# A lower bound from sets of anticommuting Pauli strings: the π electrons of thionyl imide

Thionyl imide (HNOS, SMILES N=S=O). Bond lengths in Å: N–S 1.52; S–O 1.44. We keep 4 electrons in 3 localized RHF/cc-pVDZ orbitals, and freeze the other 28. Filled in the mean field: 1 = π(S–O), 2 = π(N–S). Empty: 3 = π*(N–S–O). Only the repulsion integrals that round to at least 20 millihartree in size are kept, and the mean field of the others is included in h.

H = Σ h_pq E_pq + ½ Σ (pq|rs) (E_pq E_rs − δ_qr E_ps), where E_pq = a†_p↑ a_q↑ + a†_p↓ a_q↓. It is defined by these rounded integrals, in units of 10 millihartree, with h_pq = h_qp and (pq|rs) = (qp|rs) = (rs|pq). Any others are zero.
h11 = −168, h22 = −152, h33 = −129, h12 = −7, h13 = −5, h23 = 3
(11|11) = 62, (11|22) = 27, (11|33) = 38, (22|22) = 48, (22|33) = 42, (33|33) = 42
(12|12) = 2, (13|13) = 9, (23|23) = 12
(11|13) = 13, (11|23) = −5, (22|12) = −2, (22|13) = −6, (22|23) = 7, (33|23) = 2
(12|23) = −4, (13|23) = −2

Proved bounds are rounded outwards, and the gaps between them come from the printed numbers. Means, estimates and other approximate numbers below are rounded one at a time, so a list of them can miss its exact total in the last digit, and one that shows as zero may just be small. The bounds and gains that are used to compare choices come from unrounded coefficients, so a proof with rounded ones can differ from them. Choices that are combined are tuned again together, so their gains do not simply add.

The aim is to bound the lowest energy E with two up and two down electrons from below, mainly by using which terms of H anticommute.

## Pauli strings

Give each spin orbital a qubit, and write a string as its 3 up qubits, a dot and its 3 down qubits. The Jordan–Wigner mapping turns an occupation into (1 − Z)/2, and a hop a†_p a_q + a†_q a_p into (XZ…ZX + YZ…ZY)/2, running from p to q. With fixed numbers of up and down electrons, exchanging X and Y in a half that has an even number of each, as all of ours do, leaves a string's mean unchanged, and so does exchanging the two halves, in a ground state that is even or odd under reversing all spins. So we may add up the coefficients of such equivalent strings, and later use whichever of them is convenient. Then E is the mean, in that ground state, of
−315.5 + 77.5 ZII·III + 66 IZI·III + 38.5 IIZ·III + 12.5 ZZI·III + 14.5 ZIZ·III + 15.5 ZII·ZII + 13.5 ZII·IZI + 19 ZII·IIZ + 15 IZZ·III + 12 IZI·IZI + 21 IZI·IIZ + 10.5 IIZ·IIZ − 14 XXI·III − 2 XXZ·III + 2 XXI·IZI + 2 XIX·III − 5 XZX·III − 13 XZX·ZII + 6 XZX·IZI + 5 IXX·III + 5 ZXX·III + 5 IXX·ZII − 7 IXX·IZI − 2 IXX·IIZ + 2 XXI·XXI − 8 XXI·IXX + 9 XZX·XZX − 4 XZX·IXX + 12 IXX·IXX

Each string P has P² = 1, so 1 ± P = (1 ± P)²/2 is a square. Bounding every string by itself gives E ≥ −315.5 − 418.5 = −734.

## A trial state

H is small enough to diagonalize numerically, so we use the ground state and its energy to choose a short trial state, allowing up to nine configurations and 36 determinants in all. For an upper bound, mix these configurations, where |↑↓2⟩ means a†_1↑ a†_2↓ a†_3↑ a†_3↓ acting on the vacuum, and so on:
φ1 = |220⟩
φ2 = |202⟩
φ3 = |022⟩
φ4 = |↑↓2⟩ − |↓↑2⟩
The determinant |220⟩ has the energy −2·168 − 2·152 + 62 + 48 + 4·27 − 2·2 = −426. By the Slater–Condon rules, the lower triangle of ⟨φi|H + 426|φj⟩ is
φ1: 0
φ2: 12, 70
φ3: 9, 2, 98
φ4: 4, −10, −14, 116
Take ψ = 20 φ1 − 3 φ2 − 2 φ3 − φ4. Then ⟨ψ|H + 426|ψ⟩ = −1274 and ⟨ψ|ψ⟩ = 415, so E ≤ −426 − 1274/415 ≤ −429.06.

## Using the numbers of electrons

A term c P wastes |c| + c ⟨P⟩, which we work out, like the later slacks and sums of squares, from unrounded means. In ψ, the strings with only Z waste about 207.7, and the others waste 97.2. But the numbers of electrons are fixed, so
M↑ = 1 + ZII·III + IZI·III + IIZ·III
is zero. So we can add ½ (M B + B M) for any B, which is the product M B without the pairs of strings that anticommute. Each string in B adds its coefficient to all its products with a single Z, so it can reduce several of them at once. We can also subtract a product (1 ± P)(1 ± P′) of commuting strings, which is a square, and wastes little if one factor nearly vanishes in ψ. We let B have a constant, each single Z and each hop with a nonzero (pq|rr), and allow every product in which P and P′ are single Z, or are ZZ that share a Z. We expect good multiples to cancel the strings whose signs are wrong for ψ, and to leave large ones with the right sign, as the next step will need those. To find the multiples, we don't use ψ, but look ahead, and tune them for a high bound together with sets of anticommuting strings of any size, with a small penalty on the products. We keep those multiples throughout, though others may suit single strings or pairs better. With multiples that were tuned numerically, together with anticommuting sets, adding
M↑ (−29.75 − 7.75 ZII·III − 4.75 IZI·III − 2.75 IIZ·III − 10 III·ZII − 12 III·IZI − 9 III·IIZ + 2 XXI·III − 5 IXX·III)
and subtracting
5.5(1 + ZII·III)(1 + III·ZII) + 1.5(1 − IIZ·III)(1 − III·IIZ)
leaves the constant −367.5 and these strings.

| string | coefficient | mean in ψ |
| --- | --- | --- |
| ZII·III | 19 | −0.98 |
| IZI·III | 19.5 | −0.95 |
| ZIZ·III | 4 | −0.95 |
| ZII·IZI | −8.5 | 0.94 |
| IZZ·III | 7.5 | −0.98 |
| XXI·III | −12 | 0.02 |
| XXI·IZI | 2 | 0.00 |
| XIX·III | 2 | 0.00 |
| XZX·III | −5 | 0.00 |
| XZX·ZII | −13 | 0.00 |
| XZX·IZI | 6 | 0.00 |
| IXX·ZII | 5 | 0.00 |
| IXX·IZI | −7 | 0.00 |
| IXX·IIZ | −2 | 0.00 |
| XXI·XXI | 2 | 0.03 |
| XXI·IXX | −8 | 0.00 |
| XZX·XZX | 9 | −0.19 |
| XZX·IXX | −4 | 0.10 |
| IXX·IXX | 12 | −0.29 |

The products waste about 0.4. Now the strings with only Z waste about 2.3 and the others 83.2, and bounding each by itself gives E ≥ −367.5 − 147.5 = −515.

## Pairs of anticommuting strings

Two strings anticommute when the number of places at which they have different letters, neither of them I, is odd. If all the strings in A = Σ c P anticommute with each other, their cross terms cancel and A² = Σ c². So for any r ≥ √(Σ c²), r + A ≥ (r + A)²/2r ≥ 0, and the whole set costs r in place of Σ |c|. We take r to be that root, rounded up. A small term x that joins a large term z then adds only about x²/2z. So we expect a string whose mean is small to do best with a partner that is large and already has the right sign. A large string can be divided among several sets, and it is best divided in proportion to the sizes of its partners.

Searching numerically through the 134 inequivalent pairs for the best bound, and then dropping any that add little, gives these.

| set | r | slack in ψ |
| --- | --- | --- |
| 1.5 ZII·III − 1.5 XXI·III | 2.13 | 0.63 |
| 4 ZIZ·III − 4 XXI·III | 5.66 | 1.76 |
| 2 XXI·IZI + 2 YIY·III | 2.83 | 2.84 |
| −5 XXI·III − 5 XZX·III | 7.08 | 6.96 |
| 11.5 ZII·III − 11.5 XZX·ZII | 16.27 | 5.05 |
| −1.5 XXI·III − 1.5 XZX·ZII | 2.13 | 2.09 |
| 6 ZII·III + 6 XZX·IZI | 8.49 | 2.63 |
| 2.4 IZI·III + 1.9 IYY·ZII | 3.07 | 0.79 |
| 6.9 IZI·III − 5.4 IYY·IZI | 8.77 | 2.20 |
| −1.6 IYY·IZI + 2 YYI·XXI | 2.57 | 2.64 |
| 7.5 IZZ·III + 6.7 XZX·XZX | 10.06 | 1.45 |
| 10.2 IZI·III − 8 IYY·XXI | 12.97 | 3.26 |
| 3.1 IYY·ZII − 4 IYY·XZX | 5.07 | 4.68 |
| −8.5 ZII·IZI + 9.5 IYY·IXX | 12.75 | 2.04 |
| 2.3 XZX·XZX + 2.5 IYY·IXX | 3.4 | 2.23 |

That leaves, outside any set,
−2 IXX·IIZ
whose sizes add up to 2, with a slack of about 2.00 in ψ.
Hence E ≥ −367.5 − 2.13 − 5.66 − 2.83 − 7.08 − 16.27 − 2.13 − 8.49 − 3.07 − 8.77 − 2.57 − 10.06 − 12.97 − 5.07 − 12.75 − 3.4 − 2 = −472.75.

## Larger sets

The same square shows that the means of anticommuting strings obey the uncertainty relation Σ ⟨P⟩² ≤ 1. The bound above, with its best shares, would be reached if each string had the mean −c/r of its set, or ±1 outside any set. A larger set can help only if those means break the relation. Repeat the numerical search, with sets of any size. Its result includes eight larger sets. The table has the three with the largest r, and for comparison four random sets, cut to their three largest strings. The last column is what each would add alone to the pairs' bound (computed, not proved).

| source | strings | means that reach the bound | their sum of squares | the same sum in ψ | gain |
| --- | --- | --- | --- | --- | --- |
| the search | IZI·III, XXI·III, IYY·IZI, IYY·XXI, IYY·IYY | −0.79, 0.71, 0.62, 0.62, −0.74 | 2.43 | 0.99 | 9.4 |
| the search | ZII·III, XXI·III, XZX·IZI, XZX·IXX | −0.71, 0.71, −0.71, 0.79 | 2.12 | 0.96 | 4.6 |
| the search | IZZ·III, XXI·IZI, XZX·ZII, YYI·XXI, XXI·IYY, XZX·XZX | −0.74, −0.71, 0.71, −0.79, 0.62, −0.67 | 3.00 | 0.99 | 7.5 |
| random | XXI·III, IYY·ZII, IYY·XXI | 0.71, −0.62, 0.62 | 1.26 | 0.00 | 0.3 |
| random | XXI·III, ZII·IYY, XZX·IYY | 0.71, −0.62, 0.79 | 1.50 | 0.01 | 1.5 |
| random | XZX·IZI, IZI·IXX, IYY·IYY | −0.71, 0.62, −0.74 | 1.43 | 0.08 | 1.2 |
| random | IXX·ZII, YYI·IXX, IXX·XXI | −0.62, 0.62, 0.62 | 1.14 | 0.00 | 0.0 |

In full, that search gives these sets.

| set | r | slack in ψ |
| --- | --- | --- |
| 2.8 ZII·III − 0.7 XXI·III + 2 YIY·III | 3.52 | 0.77 |
| 6.9 ZII·III − 1.6 XXI·III − 5 XZX·III | 8.68 | 1.91 |
| 7.5 IZZ·III + 0.8 XXI·IZI − 5.3 XZX·ZII + 2 YYI·XXI − 1.9 XXI·IYY + 3.7 XZX·XZX | 10.31 | 2.35 |
| 9.3 ZII·III − 2.2 XXI·III + 6 XZX·IZI − 3.2 XZX·IXX | 11.73 | 2.29 |
| −4.3 ZII·IZI − 1.5 XXI·III − 3.9 XZX·ZII + 0.6 IZI·XXI + 3.5 ZII·IYY + 2.7 XZX·XZX − 1.4 IYY·XXI | 7.61 | 3.03 |
| 2.5 IZI·III − 0.6 XXI·III + 1.5 IYY·ZII − 0.6 IYY·XXI − 0.8 IYY·XZX | 3.15 | 0.68 |
| −4.2 ZII·IZI + 0.6 XXI·IZI − 3.8 XZX·ZII − 1.4 III·XXI − 2 IIZ·IYY + 2.6 XZX·XZX + 3.1 IXX·IYY | 7.41 | 2.04 |
| 17 IZI·III − 4 XXI·III − 7 IYY·IZI − 4.1 IYY·XXI + 8.9 IYY·IYY | 21.22 | 2.37 |

That leaves, outside any set,
4 ZIZ·III
whose sizes add up to 4, with a slack of about 0.19 in ψ.
Hence E ≥ −367.5 − 3.52 − 8.68 − 10.31 − 11.73 − 7.61 − 3.15 − 7.41 − 21.22 − 4 = −445.13.

## Result

So −445.13 ≤ E ≤ −429.06 is proved for this Hamiltonian. The window is 16.07 wide (about 161 millihartree). Diagonalizing in floating point gives E ≈ −429.22, which isn't part of the proof.

# The same method for the π electrons of thionyl imide with its S–O bond stretched to 1.95 Å

Thionyl imide (HNOS, SMILES N=S=O), with its S–O bond stretched from 1.44 to 1.95 Å. Bond lengths in Å: N–S 1.52. We keep 4 electrons in 3 localized RHF/cc-pVDZ orbitals, and freeze the other 28. Filled in the mean field: 1 = p(O), 2 = π(N–S). Empty: 3 = π*(N–S). Only the repulsion integrals that round to at least 20 millihartree in size are kept, and the mean field of the others is included in h.

H = Σ h_pq E_pq + ½ Σ (pq|rs) (E_pq E_rs − δ_qr E_ps), where E_pq = a†_p↑ a_q↑ + a†_p↓ a_q↓. It is defined by these rounded integrals, in units of 10 millihartree, with h_pq = h_qp and (pq|rs) = (qp|rs) = (rs|pq). Any others are zero.
h11 = −161, h22 = −143, h33 = −118, h12 = −3, h13 = −5, h23 = 1
(11|11) = 72, (11|22) = 22, (11|33) = 25, (22|22) = 46, (22|33) = 44, (33|33) = 46
(13|13) = 3, (23|23) = 14
(11|13) = 10, (11|23) = −3, (22|13) = −4, (22|23) = 4, (33|13) = −4, (33|23) = 6
(12|23) = −2

The aim is to bound the lowest energy E with two up and two down electrons from below, mainly by using which terms of H anticommute.

## Pauli strings

Give each spin orbital a qubit, and write a string as its 3 up qubits, a dot and its 3 down qubits. With fixed numbers of up and down electrons, exchanging X and Y in a half that has an even number of each, as all of ours do, leaves a string's mean unchanged, and so does exchanging the two halves, in a ground state that is even or odd under reversing all spins. So we may add up the coefficients of such equivalent strings, and later use whichever of them is convenient. Then E is the mean, in that ground state, of
−298.5 + 79.5 ZII·III + 61 IZI·III + 34.5 IIZ·III + 11 ZZI·III + 11 ZIZ·III + 18 ZII·ZII + 11 ZII·IZI + 12.5 ZII·IIZ + 15 IZZ·III + 11.5 IZI·IZI + 22 IZI·IIZ + 11.5 IIZ·IIZ − 6 XXI·III + 2 XIX·III − 10 XZX·III − 10 XZX·ZII + 4 XZX·IZI + 4 XZX·IIZ + 6 IXX·III + 3 ZXX·III + 3 IXX·ZII − 4 IXX·IZI − 6 IXX·IIZ − 4 XXI·IXX + 3 XZX·XZX + 14 IXX·IXX

Bounding every string by itself gives E ≥ −298.5 − 377.5 = −676.

## A trial state

H is small enough to diagonalize numerically, so we use the ground state and its energy to choose a short trial state, allowing up to nine configurations and 36 determinants in all. For an upper bound, mix these configurations, where |↑2↓⟩ means a†_1↑ a†_2↑ a†_2↓ a†_3↓ acting on the vacuum, and so on:
φ1 = |220⟩
φ2 = |202⟩
φ3 = |↑2↓⟩ − |↓2↑⟩
The determinant |220⟩ has the energy −2·161 − 2·143 + 72 + 46 + 4·22 = −402. By the Slater–Condon rules, the lower triangle of ⟨φi|H + 402|φj⟩ is
φ1: 0
φ2: 14, 56
φ3: −2, 4, 58
Take ψ = 20 φ1 − 5 φ2 + φ3. Then ⟨ψ|H + 402|ψ⟩ = −1462 and ⟨ψ|ψ⟩ = 427, so E ≤ −402 − 1462/427 ≤ −405.42.

## Using the numbers of electrons

A term c P wastes |c| + c ⟨P⟩, which we work out, like the later slacks and sums of squares, from unrounded means. In ψ, the strings with only Z waste about 198.4, and the others waste 72.2. But the numbers of electrons are fixed, so
M↑ = 1 + ZII·III + IZI·III + IIZ·III
is zero. So we can add ½ (M B + B M) for any B, which is the product M B without the pairs of strings that anticommute. With multiples that were tuned numerically, together with anticommuting sets, adding
M↑ (−43 − 7.5 ZII·III − 3.5 IZI·III − IIZ·III − 14.25 III·ZII − 11.5 III·IZI − 3 IXX·III + 4.25 III·XZX − 3 III·IXX)
and subtracting
3.75(1 + ZII·III)(1 + III·ZII) + 7.25(1 + ZII·III)(1 − III·IIZ) + (1 − IIZ·III)(1 − III·IIZ) + 10.5(1 + IZZ·III)(1 + IZI·IIZ)
leaves the constant −376 and these strings.

| string | coefficient | mean in ψ |
| --- | --- | --- |
| IZI·III | 3 | −0.88 |
| IIZ·III | −0.25 | 0.88 |
| ZIZ·III | 2.5 | −0.88 |
| ZII·IZI | −14.75 | 0.88 |
| ZII·IIZ | 5.5 | −0.87 |
| XXI·III | −6 | 0.00 |
| XIX·III | 2 | −0.09 |
| XZX·III | −5.75 | 0.09 |
| XZX·ZII | −5.75 | −0.09 |
| XZX·IZI | 8.25 | −0.09 |
| XZX·IIZ | 8.25 | 0.09 |
| IXX·IZI | −7 | 0.00 |
| IXX·IIZ | −9 | 0.00 |
| XXI·IXX | −4 | 0.02 |
| XZX·XZX | 3 | 0.00 |
| IXX·IXX | 14 | −0.47 |

The products waste about 0.2. Now the strings with only Z waste about 3.2 and the others 66.2, and bounding each by itself gives E ≥ −376 − 99 = −475.

## Pairs of anticommuting strings

Searching numerically through the 88 inequivalent pairs for the best bound, and then dropping any that add little, gives these.

| set | r | slack in ψ |
| --- | --- | --- |
| 5.5 ZII·IIZ − 5.75 XZX·III | 7.96 | 2.62 |
| −5.8 ZII·IZI − 5.75 XZX·ZII | 8.17 | 3.61 |
| −5.95 ZII·IZI + 5.95 XZX·IZI | 8.42 | 2.64 |
| −3 ZII·IZI + 3 XZX·IIZ | 4.25 | 1.90 |
| −6 XXI·III − 7 IYY·IZI | 9.22 | 9.22 |
| 2.2 XZX·IIZ + 2.3 IZI·XZX | 3.19 | 3.18 |
| 3.05 XZX·IIZ + 3 XZX·XZX | 4.28 | 4.58 |
| −2 XXI·IXX − 2 IXX·YYI | 2.83 | 2.74 |
| −9 IYY·IIZ + 8.7 IYY·IXX | 12.52 | 8.45 |
| 3 IZI·III + 2.9 IYY·IYY | 4.18 | 0.17 |
| 2.5 ZIZ·III + 2.4 IYY·IYY | 3.47 | 0.14 |

That leaves, outside any set,
−0.25 IIZ·III + 2 XIX·III
whose sizes add up to 2.25, with a slack of about 1.84 in ψ.
Hence E ≥ −376 − 7.96 − 8.17 − 8.42 − 4.25 − 9.22 − 3.19 − 4.28 − 2.83 − 12.52 − 4.18 − 3.47 − 2.25 = −446.74.

## Larger sets

Repeat the numerical search, with sets of any size. Its result includes six larger sets. The table has the three with the largest r, and for comparison four random sets, cut to their three largest strings. The last column is what each would add alone to the pairs' bound (computed, not proved).

| source | strings | means that reach the bound | their sum of squares | the same sum in ψ | gain |
| --- | --- | --- | --- | --- | --- |
| the search | ZII·IZI, XXI·III, XZX·IZI, IZI·IXX, IYY·XXI, IYY·IYY | 0.71, 0.65, −0.71, 0.76, 0.71, −0.69 | 2.98 | 1.00 | 10.6 |
| the search | ZII·IZI, XZX·ZII, IIZ·IXX, YZY·YZY, IYY·XXI, IXX·IYY | 0.71, 0.71, 0.72, −0.71, 0.71, −0.69 | 3.00 | 1.00 | 11.5 |
| the search | ZII·IIZ, XZX·III, IIZ·XZX, IIZ·IXX, IXX·IYY | −0.69, 0.72, −0.71, 0.72, −0.69 | 2.50 | 1.00 | 8.9 |
| random | ZII·IZI, XXI·III, IZI·IXX | 0.71, 0.65, 0.76 | 1.50 | 0.77 | 2.6 |
| random | XXI·III, XZX·IZI, IZI·IXX | 0.65, −0.71, 0.76 | 1.50 | 0.01 | 2.5 |
| random | XZX·IIZ, IZI·IXX, IYY·IXX | −0.71, 0.76, −0.69 | 1.56 | 0.23 | 1.1 |
| random | XZX·IIZ, IXX·XXI, IYY·IYY | −0.71, 0.71, −0.69 | 1.48 | 0.23 | 1.4 |

In full, that search gives these sets.

| set | r | slack in ψ |
| --- | --- | --- |
| 3.4 ZII·IIZ − 5.75 XZX·III + 5.05 IIZ·XZX − 3.6 IIZ·IXX + 3.1 IXX·IYY | 9.63 | 5.14 |
| −6.7 ZII·IZI − 5.75 XZX·ZII − 4.1 IIZ·IXX + 3 YZY·YZY − 1.6 IYY·XXI + 3.5 IXX·IYY | 10.89 | 3.88 |
| 0.9 ZII·IIZ − 0.8 XXI·III + 1.4 XZX·IIZ + 1.4 IZI·XZX − IZI·IXX + 0.9 IYY·IYY | 2.68 | 1.47 |
| 1.2 ZII·IIZ + 2 XIX·III + 1.8 IIZ·XZX − 1.3 IIZ·IXX + 1.1 IYY·IYY | 3.41 | 1.83 |
| 3 IZI·III − 1.1 XXI·III − 1.3 IYY·IZI − 0.5 IYY·XXI + 1.2 IYY·IYY | 3.69 | 0.47 |
| −8.05 ZII·IZI − 4.1 XXI·III + 6.85 XZX·IZI − 4.7 IZI·IXX − 1.9 IYY·XXI + 4.2 IYY·IYY | 13.12 | 3.40 |

That leaves, outside any set,
−0.25 IIZ·III + 2.5 ZIZ·III
whose sizes add up to 2.75, with a slack of about 0.32 in ψ.
Hence E ≥ −376 − 9.63 − 10.89 − 2.68 − 3.41 − 3.69 − 13.12 − 2.75 = −422.17.

## Result

So −422.17 ≤ E ≤ −405.42 is proved for this Hamiltonian. The window is 16.75 wide (about 168 millihartree). Diagonalizing in floating point gives E ≈ −405.52, which isn't part of the proof.

# The same method for the π electrons of thionyl imide with its S–O bond stretched to 2.80 Å

Thionyl imide (HNOS, SMILES N=S=O), with its S–O bond stretched from 1.44 to 2.80 Å. Bond lengths in Å: N–S 1.52. We keep 4 electrons in 3 localized RHF/cc-pVDZ orbitals, and freeze the other 28. Filled in the mean field: 1 = p(O), 2 = π(N–S). Empty: 3 = π*(N–S). Only the repulsion integrals that round to at least 20 millihartree in size are kept, and the mean field of the others is included in h.

H = Σ h_pq E_pq + ½ Σ (pq|rs) (E_pq E_rs − δ_qr E_ps), where E_pq = a†_p↑ a_q↑ + a†_p↓ a_q↓. It is defined by these rounded integrals, in units of 10 millihartree, with h_pq = h_qp and (pq|rs) = (qp|rs) = (rs|pq). Any others are zero.
h11 = −165, h22 = −127, h33 = −102, h12 = −1, h13 = −2, h23 = −1
(11|11) = 80, (11|22) = 16, (11|33) = 16, (22|22) = 45, (22|33) = 45, (33|33) = 48
(23|23) = 14
(11|13) = 2, (11|23) = −2, (22|23) = 5, (33|23) = 7

The aim is to bound the lowest energy E with two up and two down electrons from below, mainly by using which terms of H anticommute.

## Pauli strings

Give each spin orbital a qubit, and write a string as its 3 up qubits, a dot and its 3 down qubits. With fixed numbers of up and down electrons, exchanging X and Y in a half that has an even number of each, as all of ours do, leaves a string's mean unchanged, and so does exchanging the two halves, in a ground state that is even or odd under reversing all spins. So we may add up the coefficients of such equivalent strings, and later use whichever of them is convenient. Then E is the mean, in that ground state, of
−280.75 + 93 ZII·III + 50.5 IZI·III + 24 IIZ·III + 8 ZZI·III + 8 ZIZ·III + 20 ZII·ZII + 8 ZII·IZI + 8 ZII·IIZ + 15.5 IZZ·III + 11.25 IZI·IZI + 22.5 IZI·IIZ + 12 IIZ·IIZ − 2 XXI·III − 2 XZX·III − 2 XZX·ZII + 6 IXX·III + 2 ZXX·III + 2 IXX·ZII − 5 IXX·IZI − 7 IXX·IIZ + 14 IXX·IXX

Bounding every string by itself gives E ≥ −280.75 − 322.75 = −603.5.

## A trial state

H is small enough to diagonalize numerically, so we use the ground state and its energy to choose a short trial state, allowing up to nine configurations and 36 determinants in all. For an upper bound, mix these configurations, where |220⟩ means a†_1↑ a†_1↓ a†_2↑ a†_2↓ acting on the vacuum, and so on:
φ1 = |220⟩
φ2 = |202⟩
The determinant |220⟩ has the energy −2·165 − 2·127 + 80 + 45 + 4·16 = −395. By the Slater–Condon rules, the lower triangle of ⟨φi|H + 395|φj⟩ is
φ1: 0
φ2: 14, 53
Take ψ = 20 φ1 − 5 φ2. Then ⟨ψ|H + 395|ψ⟩ = −1475 and ⟨ψ|ψ⟩ = 425, so E ≤ −395 − 1475/425 ≤ −398.47.

## Using the numbers of electrons

A term c P wastes |c| + c ⟨P⟩, which we work out, like the later slacks and sums of squares, from unrounded means. In ψ, the strings with only Z waste about 169.6, and the others waste 35.4. But the numbers of electrons are fixed, so
M↑ = 1 + ZII·III + IZI·III + IIZ·III
is zero. So we can add ½ (M B + B M) for any B, which is the product M B without the pairs of strings that anticommute. With multiples that were tuned numerically, together with anticommuting sets, adding
M↑ (−27.5 − 7.75 ZII·III − 0.75 IZI·III − 0.25 IIZ·III − 9.5 III·ZII − 11.25 III·IZI − 2 IXX·III − 2 III·IXX)
and subtracting
10.5(1 + ZII·III)(1 + III·ZII) + 1.5(1 + ZII·III)(1 − III·IIZ) + 0.75(1 − IIZ·III)(1 − III·IIZ) + 11.25(1 + IZZ·III)(1 + IZI·IIZ)
leaves the constant −341 and these strings.

| string | coefficient | mean in ψ |
| --- | --- | --- |
| ZII·III | 25.75 | −1.00 |
| IZI·III | 11 | −0.88 |
| IIZ·III | −0.75 | 0.88 |
| ZZI·III | −0.5 | 0.88 |
| ZII·IZI | −12.75 | 0.88 |
| IZZ·III | 3.25 | −1.00 |
| XXI·III | −2 | 0.00 |
| XZX·III | −2 | 0.00 |
| XZX·ZII | −2 | 0.00 |
| IXX·III | 2 | 0.00 |
| IXX·IZI | −7 | 0.00 |
| IXX·IIZ | −9 | 0.00 |
| IXX·IXX | 14 | −0.47 |

The products waste about 0.2. Now the strings with only Z waste about 2.9 and the others 31.4, and bounding each by itself gives E ≥ −341 − 92 = −433.

## Pairs of anticommuting strings

Searching numerically through the 49 inequivalent pairs for the best bound, and then dropping any that add little, gives these.

| set | r | slack in ψ |
| --- | --- | --- |
| 8.6 ZII·III − 2 XXI·III | 8.83 | 0.23 |
| 8.6 ZII·III − 2 XZX·III | 8.83 | 0.23 |
| 8.55 ZII·III − 2 XZX·ZII | 8.79 | 0.24 |
| 5.7 IZI·III − 7 IYY·IZI | 9.03 | 4.00 |
| 5.3 IZI·III − 6.5 IYY·IIZ | 8.39 | 3.71 |
| 2 IXX·III − 2.5 IIZ·IXX | 3.21 | 3.21 |
| −0.75 IIZ·III + 0.8 IXX·IXX | 1.1 | 0.06 |
| −12.75 ZII·IZI + 13.2 IYY·IXX | 18.36 | 0.90 |

That leaves, outside any set,
−0.5 ZZI·III + 3.25 IZZ·III
whose sizes add up to 3.75, with a slack of about 0.06 in ψ.
Hence E ≥ −341 − 8.83 − 8.83 − 8.79 − 9.03 − 8.39 − 3.21 − 1.1 − 18.36 − 3.75 = −411.29.

## Larger sets

Repeat the numerical search, with sets of any size. Its result includes five larger sets. The table has the three with the largest r, and for comparison three random sets, cut to their three largest strings. The last column is what each would add alone to the pairs' bound (computed, not proved).

| source | strings | means that reach the bound | their sum of squares | the same sum in ψ | gain |
| --- | --- | --- | --- | --- | --- |
| the search | ZII·III, XXI·III, XZX·III | −0.97, 0.23, 0.23 | 1.05 | 1.00 | 0.2 |
| the search | ZII·IZI, XZX·ZII, III·XXI, IIZ·IYY, IXX·IYY | 0.69, 0.23, 0.23, 0.78, −0.72 | 1.71 | 1.00 | 4.1 |
| the search | IZI·III, XXI·III, IYY·IZI, IYY·IXX | −0.63, 0.23, 0.78, −0.72 | 1.57 | 1.00 | 2.2 |
| random | XZX·III, IXX·IZI, IXX·IXX | 0.23, 0.78, −0.72 | 1.17 | 0.22 | 0.1 |
| random | XZX·III, IXX·IIZ, IXX·IXX | 0.23, 0.78, −0.72 | 1.17 | 0.22 | 0.1 |
| random | XZX·ZII, IXX·IIZ, IXX·IXX | 0.23, 0.78, −0.72 | 1.17 | 0.22 | 0.1 |

In full, that search gives these sets.

| set | r | slack in ψ |
| --- | --- | --- |
| 25.75 ZII·III − 0.9 XXI·III − 2 XZX·III | 25.85 | 0.10 |
| 2.1 IZI·III − 0.1 XXI·III + 2 IYY·III | 2.91 | 1.06 |
| −0.75 IIZ·III − 0.1 XZX·ZII − 0.5 IXX·IZI + 0.5 IXX·IXX | 1.04 | 0.14 |
| −12.75 ZII·IZI − 1.9 XZX·ZII − 0.6 III·XXI − 9 IIZ·IYY + 7.9 IXX·IYY | 17.61 | 2.64 |
| 8.9 IZI·III − 0.4 XXI·III − 6.5 IYY·IZI + 5.6 IYY·IXX | 12.37 | 1.88 |

That leaves, outside any set,
−0.5 ZZI·III + 3.25 IZZ·III
whose sizes add up to 3.75, with a slack of about 0.06 in ψ.
Hence E ≥ −341 − 25.85 − 2.91 − 1.04 − 17.61 − 12.37 − 3.75 = −404.53.

## Result

So −404.53 ≤ E ≤ −398.47 is proved for this Hamiltonian. The window is 6.06 wide (about 61 millihartree). Diagonalizing in floating point gives E ≈ −398.48, which isn't part of the proof.

# The same method for the π electrons of the cation [C+]1=NO1

The cation CNO⁺ (SMILES [C+]1=NO1). Bond lengths in Å: N–O 1.22. We keep 2 electrons in 3 delocalized RHF/6-31G* orbitals, named by their main parts, and freeze the other 18. Filled in the mean field: 1 = p(C) + p(N) + p(O). Empty: 2 = p(C) + p(N) − p(O), 3 = p(C) − p(N). Only the repulsion integrals that round to at least 20 millihartree in size are kept, and the mean field of the others is included in h.

H = Σ h_pq E_pq + ½ Σ (pq|rs) (E_pq E_rs − δ_qr E_ps), where E_pq = a†_p↑ a_q↑ + a†_p↓ a_q↓. It is defined by these rounded integrals, in units of 10 millihartree, with h_pq = h_qp and (pq|rs) = (qp|rs) = (rs|pq). Any others are zero.
h11 = −170, h22 = −123, h33 = −95, h12 = 10, h13 = 4
(11|11) = 60, (11|22) = 54, (11|33) = 40, (22|22) = 56, (22|33) = 41, (33|33) = 55
(12|12) = 15, (13|13) = 5, (23|23) = 8
(11|12) = −10, (11|13) = −4, (22|13) = −6, (22|23) = −7, (33|12) = 5, (33|13) = 5, (33|23) = 4
(12|23) = −5, (13|23) = 5

The aim is to bound the lowest energy E with one up and one down electron from below, mainly by using which terms of H anticommute.

## Pauli strings

Give each spin orbital a qubit, and write a string as its 3 up qubits, a dot and its 3 down qubits. With fixed numbers of up and down electrons, exchanging X and Y in a half that has an even number of each, as all of ours do, leaves a string's mean unchanged, and so does exchanging the two halves, in a ground state that is even or odd under reversing all spins. So we may add up the coefficients of such equivalent strings, and later use whichever of them is convenient. Then E is the mean, in that ground state, of
−224.25 + 56 ZII·III + 11.5 IZI·III − 7 IIZ·III + 19.5 ZZI·III + 17.5 ZIZ·III + 15 ZII·ZII + 27 ZII·IZI + 20 ZII·IIZ + 16.5 IZZ·III + 14 IZI·IZI + 20.5 IZI·IIZ + 13.75 IIZ·IIZ + 15 XXI·III + 10 XXI·ZII − 5 XXI·IIZ + XIX·III + 2 XZX·III + 4 XZX·ZII + 6 XZX·IZI − 5 XZX·IIZ − 3 IXX·III + 7 IXX·IZI − 4 IXX·IIZ + 15 XXI·XXI − 10 XXI·IXX + 5 XZX·XZX + 10 XZX·IXX + 8 IXX·IXX

Bounding every string by itself gives E ≥ −224.25 − 348.25 = −572.5.

## A trial state

H is small enough to diagonalize numerically, so we use the ground state and its energy to choose a short trial state, allowing up to nine configurations and 36 determinants in all. For an upper bound, mix these configurations, where |200⟩ means a†_1↑ a†_1↓ acting on the vacuum, and so on:
φ1 = |200⟩
φ2 = |020⟩
φ3 = |002⟩
The determinant |200⟩ has the energy −2·170 + 60 = −280. By the Slater–Condon rules, the lower triangle of ⟨φi|H + 280|φj⟩ is
φ1: 0
φ2: 15, 90
φ3: 5, 8, 145
Take ψ = 50 φ1 − 8 φ2 − φ3. Then ⟨ψ|H + 280|ψ⟩ = −6467 and ⟨ψ|ψ⟩ = 2565, so E ≤ −280 − 6467/2565 ≤ −282.52.

## Using the numbers of electrons

A term c P wastes |c| + c ⟨P⟩, which we work out, like the later slacks and sums of squares, from unrounded means. In ψ, the strings with only Z waste about 184.8, and the others waste 105.2. But the numbers of electrons are fixed, so
M↑ = −1 + ZII·III + IZI·III + IIZ·III
is zero. So we can add ½ (M B + B M) for any B, which is the product M B without the pairs of strings that anticommute. With multiples that were tuned numerically, together with anticommuting sets, adding
M↑ (−64 + 0.25 ZII·III − 15.25 IZI·III − 1.25 IIZ·III − 12 III·ZII − 14 III·IZI − 8 III·IIZ − 4 III·XZX)
and subtracting
2(1 + ZII·III)(1 + III·ZII) + 5.75(1 − IIZ·III)(1 − III·IIZ) + (1 + ZZI·III)(1 + ZII·ZII)
leaves the constant −185.25 and these strings.

| string | coefficient | mean in ψ |
| --- | --- | --- |
| ZII·III | −0.25 | −0.95 |
| IZI·III | −23.25 | 0.95 |
| IIZ·III | −50.25 | 1.00 |
| ZZI·III | 3.5 | −1.00 |
| ZIZ·III | 16.5 | −0.95 |
| IZI·IIZ | −1.5 | 0.95 |
| XXI·III | 15 | 0.00 |
| XXI·ZII | 10 | 0.00 |
| XXI·IIZ | −5 | 0.00 |
| XIX·III | 1 | 0.00 |
| XZX·III | 6 | 0.00 |
| XZX·IZI | 2 | 0.00 |
| XZX·IIZ | −9 | 0.00 |
| IXX·III | −3 | 0.00 |
| IXX·IZI | 7 | 0.00 |
| IXX·IIZ | −4 | 0.00 |
| XXI·XXI | 15 | −0.31 |
| XXI·IXX | −10 | 0.00 |
| XZX·XZX | 5 | −0.04 |
| XZX·IXX | 10 | 0.00 |
| IXX·IXX | 8 | 0.01 |

The products waste about 0.2. Now the strings with only Z waste about 2.6 and the others 105.2, and bounding each by itself gives E ≥ −185.25 − 205.25 = −390.5.

## Pairs of anticommuting strings

Searching numerically through the 163 inequivalent pairs for the best bound, and then dropping any that add little, gives these.

| set | r | slack in ψ |
| --- | --- | --- |
| −13.95 IZI·III + 15 XXI·III | 20.49 | 7.24 |
| −9.3 IZI·III + 10 XXI·ZII | 13.66 | 4.82 |
| −5 XXI·IIZ + 6 XZX·III | 7.82 | 7.82 |
| −2 IIZ·III + 2 XZX·IZI | 2.83 | 0.83 |
| −5.3 IIZ·III − 5.4 XZX·IIZ | 7.57 | 2.27 |
| 3.5 ZZI·III − 3.6 XZX·IIZ | 5.03 | 1.53 |
| 2.8 ZIZ·III − 3 IYY·III | 4.11 | 1.45 |
| −6.8 IIZ·III + 7 IYY·IZI | 9.76 | 2.97 |
| −3.9 IIZ·III − 4 IYY·IIZ | 5.59 | 1.69 |
| 13.7 ZIZ·III + 15 XXI·XXI | 20.32 | 2.63 |
| −4.9 IIZ·III + 5 XZX·XZX | 7.01 | 1.92 |
| −9.8 IIZ·III − 10 IYY·XXI | 14.01 | 4.22 |
| −9.75 IIZ·III + 10 IYY·XZX | 13.97 | 4.23 |
| −7.8 IIZ·III + 8 IYY·IYY | 11.18 | 3.44 |

That leaves, outside any set,
−0.25 ZII·III − 1.5 IZI·IIZ + XIX·III
whose sizes add up to 2.75, with a slack of about 1.56 in ψ.
Hence E ≥ −185.25 − 20.49 − 13.66 − 7.82 − 2.83 − 7.57 − 5.03 − 4.11 − 9.76 − 5.59 − 20.32 − 7.01 − 14.01 − 13.97 − 11.18 − 2.75 = −331.35.

## Larger sets

Repeat the numerical search, with sets of any size. Its result includes eight larger sets. The table has the three with the largest r, and for comparison four random sets, cut to their three largest strings. The last column is what each would add alone to the pairs' bound (computed, not proved).

| source | strings | means that reach the bound | their sum of squares | the same sum in ψ | gain |
| --- | --- | --- | --- | --- | --- |
| the search | IIZ·III, XZX·IIZ, IXX·IZI, XZX·XZX, YZY·IXX, IXX·YYI, IYY·IXX | 0.70, 0.72, −0.72, −0.72, −0.72, 0.72, −0.72 | 3.56 | 1.00 | 16.7 |
| the search | IZI·III, XXI·ZII, IYY·IZI, YYI·XXI, IXX·XXI, IYY·IYY | 0.68, −0.73, −0.72, −0.74, 0.72, −0.72 | 3.08 | 1.00 | 13.3 |
| the search | IIZ·III, XZX·III, IXX·IIZ, IXX·XZX, IXX·IXX | 0.70, −0.77, 0.72, −0.72, −0.72 | 2.61 | 1.00 | 8.0 |
| random | IIZ·III, YZY·IXX, IYY·XXI | 0.70, −0.72, 0.72 | 1.51 | 1.00 | 4.1 |
| random | XXI·III, ZII·XXI, IYY·XZX | −0.73, −0.73, −0.72 | 1.58 | 0.00 | 1.4 |
| random | XXI·ZII, IXX·XXI, IYY·IYY | −0.73, 0.72, −0.72 | 1.56 | 0.00 | 2.0 |
| random | XZX·IIZ, YZY·XZX, IYY·XZX | 0.72, −0.72, −0.72 | 1.53 | 0.00 | 1.2 |

In full, that search gives these sets.

| set | r | slack in ψ |
| --- | --- | --- |
| −1.5 IZI·IIZ + 2.4 XXI·III − 0.9 IYY·III + 2 IZI·XZX + 0.3 IZI·IXX | 3.6 | 2.18 |
| 5.8 ZIZ·III − 5 XXI·IIZ − 2.1 IYY·III − XXI·IXX | 8.01 | 2.50 |
| 3.5 ZZI·III + 1.1 XZX·III − 0.5 IXX·XXI + 0.5 IXX·XZX | 3.74 | 0.24 |
| −15.6 IIZ·III + 4.9 XZX·III − 2.1 IXX·IIZ + 2.3 IXX·XZX + 1.3 IXX·IXX | 16.7 | 1.12 |
| −34.65 IIZ·III − 9 XZX·IIZ + 3.7 IXX·IZI + 5 XZX·XZX + 5.2 YZY·IXX − 4.6 IXX·YYI + 2.9 IYY·IXX | 37.11 | 2.31 |
| 10.7 ZIZ·III + 9.7 XXI·III − 1.9 IYY·IIZ + 2 IYY·XZX + 1.2 IYY·IXX | 14.76 | 4.60 |
| −20.05 IZI·III + 10 XXI·ZII + 2.6 IYY·IZI + 15 YYI·XXI − 3.4 IXX·XXI + 2.2 IYY·IYY | 27.39 | 3.68 |
| −3.2 IZI·III + 2.9 XXI·III + 0.4 IYY·IZI − 0.5 IYY·XXI + 0.4 IYY·IYY | 4.39 | 1.35 |

That leaves, outside any set,
−0.25 ZII·III + XIX·III
whose sizes add up to 1.25, with a slack of about 1.49 in ψ.
Hence E ≥ −185.25 − 3.6 − 8.01 − 3.74 − 16.7 − 37.11 − 14.76 − 27.39 − 4.39 − 1.25 = −302.2.

## Result

So −302.20 ≤ E ≤ −282.52 is proved for this Hamiltonian. The window is 19.68 wide (about 197 millihartree). Diagonalizing in floating point gives E ≈ −282.65, which isn't part of the proof.